Sharing out the kinetic energy in Li₂H₁₂¹⁷⁺ as an eclipsed hexagonal dumbbell

Nucleus 1 (charge 3) is at (0,0,0.3); nucleus 2 (charge 3) is at (0,0,−0.3); nuclei 3–8 (charge 1) are at height z = 0.6, 0.6 from the z axis, at azimuths 0°, 60°, …, 300°; nuclei 9–14 (charge 1) are at height z = −0.6, 0.6 from the z axis, at azimuths 0°, 60°, …, 300°. They are held fixed. An electron in ℝ³, at distances r₁, …, r₁₄ from them, has H = −½Δ − 3/r₁ − 3/r₂ − 1/r₃ − … − 1/r₁₄ in atomic units. How well do fragments of fewer than 14 nuclei bound its ground energy E from below?

Bounds are rounded outwards (lower ones down, upper ones up). Gaps, and the percentages of them closed, come from the printed bounds.

The point group D₆h makes the sites within {1,2} and {3–14} equivalent. The distances are
site | to 1,2 | to 3–14
1 | 0.6 | 0.671 (×6), 1.08 (×6)
3 | 0.671, 1.08 | 0.6 (×2), 1.04 (×2), 1.2 (×2), 1.34 (×2), 1.59 (×2), 1.70

If H is an average of Hamiltonians with charges on fewer sites, E is at least the average of their ground energies, since H's ground state is a trial state for each of these fragments. If each fragment's weight is shared among its images under D₆h, it's enough to match the total charges 6 on {1,2} and 12 on {3–14}. Single atoms do best with charge 18 each and the weights 1/3 and 2/3, which gives E ≥ −162. For more sites, a search with linear programs picks weights, and charges in steps of 1. Beyond pairs it skips some sets of sites, favouring the most spread out. Pairs are certified in spheroidal coordinates, larger fragments by Birman–Schwinger.

With nearest-neighbour pairs:
−½Δ − 9/r₁ − 9/r₂ (sites 0.6 apart) ≥ −57.00, weight 1/3
−½Δ − 9/r₃ − 9/r₄ (sites 0.6 apart) ≥ −57.00, weight 2/3
The charges add up: (1/3)(18) = 6 on {1,2}; (2/3)(18) = 12 on {3–14}. So E ≥ −(1/3)(57.00) − (2/3)(57.00) ≥ −57.00.

With all pairs:
−½Δ − 9/r₁ − 9/r₉ (sites 1.08 apart) ≥ −48.88, weight 2/3
−½Δ − 9/r₃ − 9/r₁₂ (sites 1.70 apart) ≥ −45.81, weight 1/3
The charges add up: (2/3)(9) = 6 on {1,2}; (2/3)(9) + (1/3)(18) = 12 on {3–14}. So E ≥ −(2/3)(48.88) − (1/3)(45.81) ≥ −47.86.

With triples:
−½Δ − 6/r₁ − 6/r₉ − 6/r₁₂ (sites 1.08, 1.08, 1.2 apart) ≥ −29.60, weight 1
Its images average to H, so E ≥ −29.60.

With quadruples:
−½Δ − 4/r₁ − 4/r₂ − 5/r₃ − 5/r₁₀ (sites 0.6, 0.671, 1.08, 1.08, 0.671, 1.34 apart) ≥ −29.21, weight 1/2
−½Δ − 4/r₁ − 4/r₃ − 5/r₁₀ − 5/r₁₃ (sites 0.671, 1.08, 1.08, 1.34, 1.59, 1.2 apart) ≥ −24.59, weight 1/2
The charges add up: (1/2)(8) + (1/2)(4) = 6 on {1,2}; (1/2)(10) + (1/2)(14) = 12 on {3–14}. So E ≥ −(1/2)(29.21) − (1/2)(24.59) ≥ −26.90.

All 14 nuclei together, with 17 Sturmian shells each, give −24.677 ≤ E ≤ −24.655 in 5.6 s. Gaps are measured from −24.655.
fragments | site sets tried | lower | gap/(−E) | previous gap closed | added time
atoms | 2 | −162 | 557% | – | –
nearest-neighbour pairs | 2 | −57.00 | 131% | 76% | 0.1 s
all pairs | 9 | −47.86 | 94% | 28% | 0.3 s
triples | 8 | −29.60 | 20% | 79% | 7.6 s
quadruples | 10 | −26.90 | 9.1% | 55% | 31 s

By weight, the chosen pairs are 1.29 apart, against 1.11 over all 91 pairs. Searching again without one pair and its equivalents takes −47.86 to −49.54 for {1,9} and −47.98 for {3,12}. The pair bound lets each fragment choose its own state, with these uncertified moments:
state | ⟨−½Δ⟩ | ⟨1/r⟩ at 1,2 | ⟨1/r⟩ at 3–14
{1,9}, charges 9, 9 | 40.2 | 4.95 | 4.95
{3,12}, charges 9, 9 | 40.5 | – | 4.79
all 14 | 6.1 | 2.75 | 1.19
On average they pay 40.3 of kinetic energy for 88.2 of attraction, where the real state pays 6.1 for 30.8.